A moment bootstrap for the Hubbard model on the kagome lattice at n = 1

Spin-½ electrons move on an infinite two-dimensional lattice with sites A, B and C in each cell. Each cell's bonds, with the far end's cell offset in brackets, are A–B, A–C, B–C, B–A(1,0), C–A(0,1), B–C(1,−1). Each site has four bonds.

  H = −Σ_bonds t T_ij + Σ_sites U d_i,

with T_ij = Σ_σ (c†_iσ c_jσ + h.c.), n_i = n_i↑ + n_i↓ and d_i = n_i↑ n_i↓. Here t = 1 and U = 6. There is n = 1 electron per site, and e is the ground-state energy per site. Which families of operators raise the lower bound on e most?

Bounds on e are rounded outwards (lower ones down, upper ones up). Gaps and percentages come from the rounded bounds.

For any operators O_a, the matrix ⟨O_a† O_b⟩ is positive semidefinite. The expectation values (moments) of a ground state averaged over the symmetries of H obey this. So the least energy of all symmetric moments that do, and that have the given density, is a lower bound, which a sum of squares certifies. Sites are named by position, so B10 is site B of cell (1,0). The equation of motion
  [c↑(A11), H] = −[c↑(B01) + c↑(C10) + c↑(B11) + c↑(C11)] + 6 n↓(A11) c↑(A11)
suggests which O to try.

Positive density matrices on single bonds, kept throughout, give e ≥ −2.7721. At that optimum the amplitudes g = ⟨c†_i↑ c_j↑⟩ around a site have Σg² = 4 × 0.4682² ≈ 0.877, above Pauli's limit ⟨n↑⟩(1 − ⟨n↑⟩) = 0.500 × 0.500 ≈ 0.250. Operators are taken from windows: those of radius 0 to 2, counted in bonds, around the sites A00 B00 C00 hold 3, 9 and 21 sites. Taking as O every c_i and c†_i in the largest window gives −1.6242. That optimum has Σg² = 4 × 0.2226² ≈ 0.198. The site is empty, spin up, spin down or doubly occupied with probabilities 0.0262, 0.4738, 0.4738 and 0.0262, for which Cauchy–Schwarz allows 0.4738(√0.0262 + √0.0262)² ≈ 0.050, so no state has these moments. Adding b_iσ = (2n_i,−σ − 1)c_iσ gives −0.9052. With windows of radius 0, 1 and 2 this bound is −1.2714, −0.9365 and −0.9052.

Upper bounds come from trial states. Uncorrelated sites, filled at random so as to minimize just the on-site terms, have energy 0. A Hartree–Fock state in a doubled cell (local spins up to 0.42, hardly any net spin) gives e ≤ −0.4855. Separate strips holding 8/9 of the bonds, in matrix-product states of bond dimension 120, give e ≤ −0.5479. A gap is the distance from a lower bound to −0.5479, relative to the energy 0.5479 gained over the uncorrelated sites.

Each round now tries every remaining family and keeps the best. One-site operators fill the window of radius 2, and the others that of radius 1, which has 12 bonds. Here a pair i, j is a bond; a triple i, j, k is any three connected sites; l is two bonds from i; ñ_i = n_i − 1; S is the spin. Adjoints and all spin components are included. The 3-site ρ is the density matrix of the sites A00 B00 C00, A01 B01 C10 and A00 B00 A10. A ground state also has ⟨[H, O]⟩ = 0, which is tried for number-conserving O of low degree whose equation needs no new moments. Trials above a size limit were skipped. Each entry is the rise of the rounded lower bound, in percent of the distance 0.3573 from −0.9052 to the upper bound, and 0 stands for anything under 0.05.
family | new moments at first | round 1 | round 2 | round 3 | round 4 | round 5 | round 6
{n_i, n_i², S_i, c†_i c_j} | 149 | 0.6 | 0 | 0 | 0 | 0 | 0
{c_i c_i, c_i c_j} | 53 | 0 | 0 | 0 | 0 | 0 | 0
ñ_i c_j | 105 | 12.3 | 1.2 | 0.2 | 0.3 | 0.3 | 0.6
S_i c_j | 132 | 34.9 | kept | kept | kept | kept | kept
c†_i c_j c_j | 106 | 1.7 | 0.4 | 0.4 | 0.4 | 0.7 | kept
S_i S_j | 29 | 0 | 0 | 0 | 0 | 0 | 0
ñ_i ñ_j | 13 | 0 | 0 | 0 | 0 | 0 | 0
S_i b_j | 132 | 18.7 | 6.0 | kept | kept | kept | kept
c†_i c_j c_k | 793 | 6.5 | 2.9 | not tried | not tried | not tried | not tried
c†_i c_l | 52 | 0 | 0 | 0 | 0 | 0 | 0
S_i c_l | 175 | 2.7 | 3.9 | 3.3 | kept | kept | kept
3-site ρ | 114 | 2.0 | 0.1 | 0.9 | 0.4 | kept | kept
⟨[H, O]⟩ = 0 | 0 | 0 | 0.1 | 0 | 0 | 0 | 0
Once S_i b_j is in, the gain from 3-site ρ grows from 0.1% to 0.9%. Most of what S_i b_j offered in round 1 is also supplied by S_i c_j. Most of what ñ_i c_j offered in round 1 is also supplied by S_i c_j.

In the ladder each row adds to those above it. The last columns are some uncertified means at one optimum. Sums and limits use their unrounded values.
added | moments | largest matrix | seconds for this solve alone | lower bound | gap | d_i | T_ij | S_i·S_j | Σg² | its Cauchy–Schwarz limit
bonds only | 10 | 4 | <0.1 | −2.7721 | 406% | 0.162 | 1.873 | −0.507 | 0.877 | 0.219
c_i | 23 | 21 | <0.1 | −1.6242 | 196% | 0.026 | 0.891 | −0.711 | 0.198 | 0.050
b_i | 53 | 42 | <0.1 | −0.9052 | 65% | 0.082 | 0.697 | −0.451 | 0.122 | 0.137
S_i c_j | 185 | 66 | 0.2 | −0.7804 | 42% | 0.101 | 0.694 | −0.182 | 0.120 | 0.162
S_i b_j | 403 | 90 | 0.8 | −0.7588 | 38% | 0.107 | 0.702 | −0.175 | 0.123 | 0.169
S_i c_l | 705 | 114 | 3 | −0.7471 | 36% | 0.108 | 0.697 | −0.166 | 0.121 | 0.169
3-site ρ | 775 | 114 | 3 | −0.7456 | 36% | 0.108 | 0.696 | −0.167 | 0.121 | 0.169
c†_i c_j c_j | 993 | 138 | 3 | −0.7432 | 36% | 0.108 | 0.695 | −0.166 | 0.121 | 0.169
ñ_i c_j | 1261 | 162 | 7 | −0.7412 | 35% | 0.108 | 0.694 | −0.165 | 0.120 | 0.169
A spin with four neighbours has Σ_j S_i·S_j ≥ −1.5. In the row 'b_i', a site holds a spin with probability 0.836, which allows −1.254, yet the sum is −1.804. The later rows respect this to 0.01.

From the bound −0.7412 after round 6, leaving out c_i costs 0.1154; b_i costs 0.1088; S_i c_j costs 0.0396; S_i b_j costs 0.0155; S_i c_l costs 0.0088; c†_i c_j c_j costs 0.0034; ñ_i c_j costs 0.0020; 3-site ρ costs 0.0017.

The gap 0.1933 of the best bound splits among the terms of H by the difference of their uncertified means:
term | coefficient per site | mean in the bound | in the best trial state | part of the gap
d_i | 6 | 0.1076 | 0.0870 | −0.124
T_ij | −2 | 0.6935 | 0.5350 | 0.317

Result: −0.7412 ≤ e ≤ −0.5479, a gap of 35%. The best mean-field energy found, −0.4855, is too high by 0.0624 to 0.2557.